Delsarte–Yudin and Cohn–Woo three-point bounds for 37 particles on the sphere S¹¹ with the Yukawa repulsion exp(−1.2r)/r

N = 37 classical particles lie on the unit sphere in ℝ¹², and r is the chord between two. The energy E sums exp(−1.2r)/r over all 666 pairs, and E₀ is its minimum.

Bounds are rounded outwards (lower ones down, upper ones up). The percentages that pairs and triples leave or close come from the printed bounds.

Write exp(−1.2r)/r as f(t), with t = x·y = 1 − r²/2. The zonal polynomials of S¹¹ are P₁ = t, P₂ = (12t² − 1)/11, P₃ = (14t³ − 3t)/11, P₄ = (224t⁴ − 84t² + 3)/143, … By the addition theorem, each structure factor S_k = 1 + (2/37) Σ_pairs P_k(t) is a sum of squares. For h = Σ c_k P_k,
E = 684.5 c₀ − 18.5 h(1) + Σ_pairs (f − h) + 18.5 Σ_(k≥1) c_k S_k,
so E₀ ≥ 684.5 c₀ − 18.5 h(1) if h ≤ f and c₁, c₂, … ≥ 0.

Where should h touch f? The uniform moments are ⟨t^j⟩ = 0, 1/12, 0, 1/56, … If S₁ to S_m vanished, a particle's 36 partners would have Σ t^j = 37⟨t^j⟩ − 1 = −1, 25/12, −1, −19/56, … up to j = m. Rule m, the Gauss or Radau quadrature for these sums, puts w partners at each root t of a polynomial. As f's derivatives are nonnegative, its Hermite interpolant there is an h ≤ f. Each has c_k ≥ 0, and proves E₀ ≥ 18.5 Σ w f. The last column is the rule's own 1 + Σ w P_(m+1)(t), which no real configuration can make negative. All entries are calculated from the unrounded t and w.
m | polynomial | t (w) | f(t) | lower bound | S_(m+1)
1 | 36t + 1 | −1/36 (36) | 0.1248 | 83.14 | −2.2
2 | (t + 1)(420t − 13) | −1 (2.05), 0.031 (33.95) | 0.04536, 0.1351 | 86.59 | −1.3
3 | 288t² + 132t − 13 | −13/24 (6.4), 1/12 (29.6) | 0.06924, 0.1455 | 87.850 | 1.4
At m = 4, the rule has a root outside (−1, 1). Rule 3 has S₅ = 1.4, S₆ = 0.77, S₇ = 0.90, S₈ = 1.1, S₉ = 1.0, and nothing negative up to k = 16, so by duality those degrees add nothing.

For an explicit h of degree 3, round the nodes to −0.5, −0.5, 0.1, 0.1 (doubled where h is tangent). Calculated unrounded and shown to 6 decimals, f's divided differences are
order 0: 0.07224, 0.07224, 0.148992, 0.148992
order 1: 0.074129, 0.127921, 0.216036
order 2: 0.089653, 0.146859
order 3: 0.095342
h = 0.07224 + 0.074129(t + 0.5) + 0.089653(t + 0.5)² + 0.095342(t + 0.5)²(t − 0.1)
= 0.129334 + 0.178083t + 0.175461t² + 0.095342t³
= 0.143956 + 0.198514 P₁ + 0.160839 P₂ + 0.074912 P₃.
Here f − h = (t + 0.5)²(t − 0.1)² f⁽⁴⁾(ξ)/24 ≥ 0, h(1) = 0.578221 and E₀ ≥ 87.84.

Could real particles follow rule 3? Call its shells A, B. The polynomials ℓ_a = Σ ℓ_ak P_k that are 1 on shell a and 0 on the others are 0.1333 − 1.6 P₁, 0.8667 + 1.6 P₁. Sums of their products would be uniform averages, so a pair in shell c, at t, would carry 37 Σ ℓ_ak ℓ_bk P_k(t)/n_k − ℓ_a(1)δ_bc − ℓ_b(1)δ_ac triangles with the other sides a and b, where n_k = 1, 12 counts harmonics. The table uses the unrounded t and ℓ.
ab on c | Gram determinant | count
AA on A | −0.198 | −0.684
AB on A | 0.455 | 6.084
BB on A | 0.685 | 23.516
AA on B | 0.455 | 1.316
AB on B | 0.685 | 5.084
BB on B | 0.98 | 23.516
The count is negative for AA on A. About one particle, each of its B partners would see others at azimuthal cosines −0.552 (×5.084), 0.077 (×23.516), so (from the unrounded values) their structure factors on S¹⁰ would start 0, 0, 0.2, 1.39, 1.38, 0.76.

For three distinct particles x, y, z let u = x·y, v = x·z, p = y·z − uv and q = (1 − u²)(1 − v²). The zonal polynomials of the azimuths about x become Q₀ = 1, Q₁ = p, Q₂ = (11p² − q)/10, Q₃ = (13p³ − 3pq)/10, Q₄ = (65p⁴ − 26p²q + q²)/40, Q₅ = (17p⁵ − 10p³q + pq²)/8, … Averaged over triples, M_k[i, j] = 35⟨u^i v^j Q_k⟩ + ⟨u^(i+j) (1 − u²)^k⟩ is positive semidefinite, by the same addition theorem, and the Gram determinant requires q ≥ p². A semidefinite program adds this up to total degree D, and interval arithmetic verifies its bound.
D | moments | nearest shells t (w) with w > 0.06, uncertified | lower bound | seconds
6 | 22 | −1 (0.1), −0.53 (6.2), −0.004 (5.2), 0.1 (24.5) | 87.889 | 0.2
8 | 40 | −0.63 (3.8), −0.27 (4.4), 0.09 (27.5), 0.43 (0.3) | 88.037 | 0.2
10 | 66 | −0.64 (3.6), −0.37 (1.4), −0.01 (18.6), 0.17 (12.3) | 88.0764 | 2.1
12 | 101 | −0.61 (4.5), −0.29 (0.1), −0.0006 (22.1), 0.2 (9.2) | 88.0879 | 7.0
14 | 146 | −0.61 (4.5), 0 (22.5), 0.2 (8.9) | 88.0882 | 12
16 | 203 | −0.61 (4.5), 0 (22.5), 0.2 (8.9) | no gain | 11

The best of 1000 numerical descents has, numerically, 2 kinds of site (32 + 5). Its pairs lie at t = −0.809 (×5), −3/5 (×80), 0 (×416), 1/5 (×160), 0.309 (×5), where f = 0.05364, 0.06534, 0.1296, 0.1733, 0.2075 (at the unrounded t). Its verified energy gives 88.0882 ≤ E₀ ≤ 88.1523. Random positions average 98.89, so the correlation energy (the amount that the upper bound saves) is 10.74. Pairs alone leave 2.8% of the correlation energy. Triples close 12.9% of that at D = 6, 61.9% at D = 8, 74.9% at D = 10, 78.7% at D = 12, 78.8% at D = 14 and 78.8% at D = 16, leaving 0.60%.

At D = 8 the gain over pairs (uncertified) falls to 50% without M₀, 23% without M₁ and 57% without M₂. It stays above 95% without any one of q ≥ p², M₃ and M₄. At D = 14, S₁ to S₅ are 0, 0.0025, 0.0095, 1.6, 1.2 in the relaxed optimum (where 0 means under 10⁻⁴) and 0, 0.024, 0, 1.6, 1.2 in the trial. On the trial, the certificate's slack comes from M₂ (93%) and smaller terms (7%). No pair's slack can exceed the gap, so interval bounds on it show that a ground state has every r ≥ 0.42.